Blume–Emery–Griffiths model on the Shastry–Sutherland lattice, with J₁, J₂, J₃, J₅, K₁ and D

The infinite Shastry–Sutherland lattice has sites (1,−2), (−2,−1), (2,1), (−1,2), repeated with periods (6,0) and (0,6), with metric R² = x² + y². Each site has a spin S = 0 or ±1, and H = Σ J SᵢSⱼ + Σ K Sᵢ²Sⱼ² + Σ D Sᵢ², counting each pair once, with couplings labelled by symmetry class.

class | R² | example | pairs per site
1 | 8 | (4,−1) to (2,1) | 1/2
2 | 10 | (2,1) to (−1,2) | 2
3 | 20 | (−2,−1) to (2,1) | 1
5 | 34 | (1,−2) to (−4,1) | 2

Bound the ground-state energy per site, E₀, for (J₁, J₂, J₃, J₅, K₁, D) = (20, −2, 9, 2, 21, 7), (6, 6, 2, −1, 4, 1) and (3, −2, 1, 1, 1, 1).

With spatial averages Q = ⟨S²⟩, C = ⟨SᵢSⱼ⟩ and X = ⟨Sᵢ²Sⱼ²⟩, the energy per site is E = (1/2)J₁C₁ + 2J₂C₂ + J₃C₃ + 2J₅C₅ + (1/2)K₁X₁ + DQ. An inequality that holds in every state of a small cluster can be averaged over all the cluster's symmetry images. That makes it a linear constraint on these moments in any configuration, periodic or not. Below, a, b, c, … are the values on a cluster's sites, in order, and brackets give the classes of their pairs. Each step adds a constraint that the last optimum violates, and minimizes E again. The steps were picked from a wider search, with the final certificate known.

For (20, −2, 9, 2, 21, 7), E = 7Q + 10C₁ − 4C₂ + 9C₃ + 4C₅ + (21/2)X₁. Term by term, E ≥ −27 at the moments (Q, C₁, C₂, C₃, C₅, X₁) = (0, −1, 1, −1, −1, 0).
On the pair a (2,1), b (−1,2) [in class 2], the integer N = a−b has ⟨N⟩ = 0 and ⟨N²⟩ = 2Q − 2C₂, so N(N−1) ≥ 0 gives L₁ = Q − C₂ ≥ 0. It was −1 at the last optimum; now linear programming gives E ≥ −23 at (0, −1, 0, −1, −1, 0).
On (4,−1), (2,1) [in class 1], ab + a²b² ≥ 0 in all 3² states, so L₂ = C₁ + X₁ ≥ 0. It was −1; now E ≥ −13 at (0, 0, 0, −1, −1, 0).
On (−2,−1), (2,1) [in class 3], a² + b² + 2ab ≥ 0 in all 3² states, so L₃ = Q + C₃ ≥ 0. It was −1; now E ≥ −10 at (1, 0, 1, −1, −1, 0).
On the sites of L₂, −a² − b² + a²b² ≥ −1 in all 3² states, so L₄ = 1 − 2Q + X₁ ≥ 0. It was −1; now E ≥ −19/2 at (1, −1, 1, −1, −1, 1).
On the triangle a (2,1), b (−1,2), c (1,4) [bc in class 1; ab, ac in 2], (b+c−2a)(b+c−2a−1) ≥ 0 gives L₅ = 3Q + C₁ − 4C₂ ≥ 0. It was −2; now E ≥ −15/2 at (1, −1, 1/2, −1, −1, 1).
On (−2,−1), (2,1), (1,4) [bc in 2; ab in 3; ac in 5], a² + b² + 2ab + ac + bc ≥ 0 in all 3³ states, so L₆ = 2Q + C₂ + 2C₃ + C₅ ≥ 0. It was −1/2; now E ≥ −11/2 at (1, −1, 1/2, −1, −1/2, 1).
On the square a (1,−2), b (−2,−1), c (2,1), d (−1,2) [ab, ac, bd, cd in 2; ad, bc in 3], N = b+c−a−d has ⟨N⟩ = 0 and ⟨N²⟩ = 4Q − 8C₂ + 4C₃, so N(N−1) ≥ 0 gives L₇ = Q − 2C₂ + C₃ ≥ 0. It was −1; now E ≥ −27/10 at (1, −1, 1/5, −3/5, −1, 1).
On a (4,−1), b (2,1), c (−1,2), d (1,4) [ab, cd in 1; bc, bd in 2; ac, ad in 5], a² + c² + d² + ab + 2ac + 2ad + bc + bd + 2cd ≥ 0 in all 3⁴ states, so L₈ = 3Q + 3C₁ + 2C₂ + 4C₅ ≥ 0. It was −18/5; now E ≥ −3/2 at (1/2, 0, 1/12, −1/3, −5/12, 0).
The certificate is E + 3/2 = 9L₂ + (3/2)L₄ + (8/3)L₆ + (11/3)L₇ + (1/3)L₈, in which no term is negative. From above, a search of periodic cells suggests S = −1 where x ≡ 2 mod 3; otherwise S = +1 (4-site cell). Per cell SᵢSⱼ sums to −2 over 2, 0 over 8, −4 over 4 and 0 over 8 pairs, and the moments are (1, −1, 0, −1, 0, 1), so E₀ = −3/2.
Relative to the ordering energy (a uniformly random configuration’s energy minus this one’s), 28/3 + 3/2 = 65/6, the gap went 235%, 198%, 106%, 78%, 74%, 55%, 37%, 11%, 0, and dropping one constraint reopens it to 74% (L₂), 14% (L₄), 9.2% (L₆), 29% (L₇) or 11% (L₈).

For (6, 6, 2, −1, 4, 1), E = Q + 3C₁ + 12C₂ + 2C₃ − 2C₅ + 2X₁. With L₁ to L₈, E ≥ −16 at (1, −1, −1, −1, 1, 1).
On (4,−1), (−1,2), (1,4) [bc in 1; ab, ac in 5], (b+c−2a)(b+c−2a−1) ≥ 0 gives L₉ = 3Q + C₁ − 4C₅ ≥ 0. It was −2; now E ≥ −29/2 at (1, −1, −1, −3/4, 1/2, 1).
On the sites of L₅, b² + c² + ab + ac + bc − b²c² ≥ 0 in all 3³ states, so L₁₀ = 2Q + C₁ + 2C₂ − X₁ ≥ 0. It was −2; now E ≥ −83/8 at (1/2, 1, −1, −5/16, 5/8, 0).
On (1,−2), (−4,1) [in class 5], (b−a)(b−a−1) ≥ 0 gives L₁₁ = Q − C₅ ≥ 0. It was −1/8; now E ≥ −10 at (1/2, 1, −1, −1/4, 1/2, 0).
On the square a (1,−2), b (−2,−1), c (2,1), d (−1,2), add these lines, whose means follow the arrows:
  a² + b² + c² + d² → 4Q
  2(ab + ac + bd + cd) → 8C₂
  2(ad + bc) → 4C₃
Over 3⁴ states the least sum is 0, so L₁₂ = Q + 2C₂ + C₃ ≥ 0. It was −7/4; now E ≥ −6 at (1/2, 1/2, −3/4, 1, 1/2, 0).
On the sites of L₈, b² + c² + d² − ab − ac − ad + 2bc + 2bd + 2cd ≥ 0 in all 3⁴ states, so L₁₃ = 3Q + C₁ + 4C₂ − 2C₅ ≥ 0. It was −2; now E ≥ −4 at (5/9, −1/9, −4/9, 1/3, −1/9, 1/9).
The certificate is E + 4 = 4L₄ + 2L₁₀ + 2L₁₂ + L₁₃. Take S = −1 where y ≡ 1, 4, 8, 11 mod 12; otherwise S = +1 (8-site cell). Per cell SᵢSⱼ sums to 0 over 4, −8 over 16, 0 over 8 and 8 over 16 pairs, and the moments are (1, 0, −1/2, 0, 1/2, 1), so E₀ = −4.
Relative to the ordering energy, 14/9 + 4 = 50/9, the gap went 216%, 189%, 115%, 108%, 36%, 0, and dropping one constraint reopens it to 65% (L₄), 29% (L₁₀), 54% (L₁₂) or 36% (L₁₃). The simpler choice of S = −1 where x ≡ 2 mod 3; otherwise S = +1 (4-site cell) has moments (1, −1, 0, −1, 0, 1), so the certificate's nonzero term is L₁₃ = 2, and it lies 2 above the lower bound.

For (3, −2, 1, 1, 1, 1), E = Q + (3/2)C₁ − 4C₂ + C₃ + 2C₅ + (1/2)X₁. With L₁ to L₁₃, E ≥ −22/7 at (1, −1/7, 5/7, 3/7, −1, 1).
On the sites of L₉, b² + c² + ab + ac + bc − b²c² ≥ 0 in all 3³ states, so L₁₄ = 2Q + C₁ + 2C₅ − X₁ ≥ 0. It was −8/7; now E ≥ −2 at (1, −1, 1/2, 0, 0, 1).
On the sites of L₅, b² + c² − ab − ac + bc − b²c² ≥ 0 in all 3³ states, so L₁₅ = 2Q + C₁ − 2C₂ − X₁ ≥ 0. It was −1, but (1, 1, 1, 1, −1, 1) still reaches −2.
On a (4,−1), b (2,1), c (−1,2), d (1,4), add:
  2(c² + d²) → 4Q
  3cd − ab → 2C₁
  −2(bc + bd) → −4C₂
  2(ac + ad) → 4C₅
  a²b² − c²d² → 0, in class 1
Over 3⁴ states the least sum is 0, so L₁₆ = 2Q + C₁ − 2C₂ + 2C₅ ≥ 0. It was −1; now E ≥ −3/2 at (3/4, −1/2, 1/4, −1/4, −1/4, 1/2).
The certificate is E + 3/2 = (3/2)L₄ + L₇ + (1/2)L₁₄ + (1/2)L₁₅ + (1/2)L₁₆. Take S = −1 where y ≡ 1, 2, 10, 11 mod 12; otherwise S = +1 (8-site cell). Per cell SᵢSⱼ sums to 0 over 4, 8 over 16, 0 over 8 and −8 over 16 pairs, and the moments are (1, 0, 1/2, 0, −1/2, 1), so E₀ = −3/2.
Relative to the ordering energy, 8/9 + 3/2 = 43/18, the gap went 69%, 21%, 21%, 0, and dropping one constraint reopens it to 21% (L₄), 63% (L₇), 10% (L₁₄), 21% (L₁₅) or 21% (L₁₆). The simpler choice of S = −1 where x ≡ 2 mod 3; otherwise S = +1 (4-site cell) has moments (1, −1, 0, −1, 0, 1), so the certificate's nonzero term is L₁₆ = 1, and it lies (1/2)·1 = 1/2 above the lower bound.

The searches whose results were kept took 0.4 s.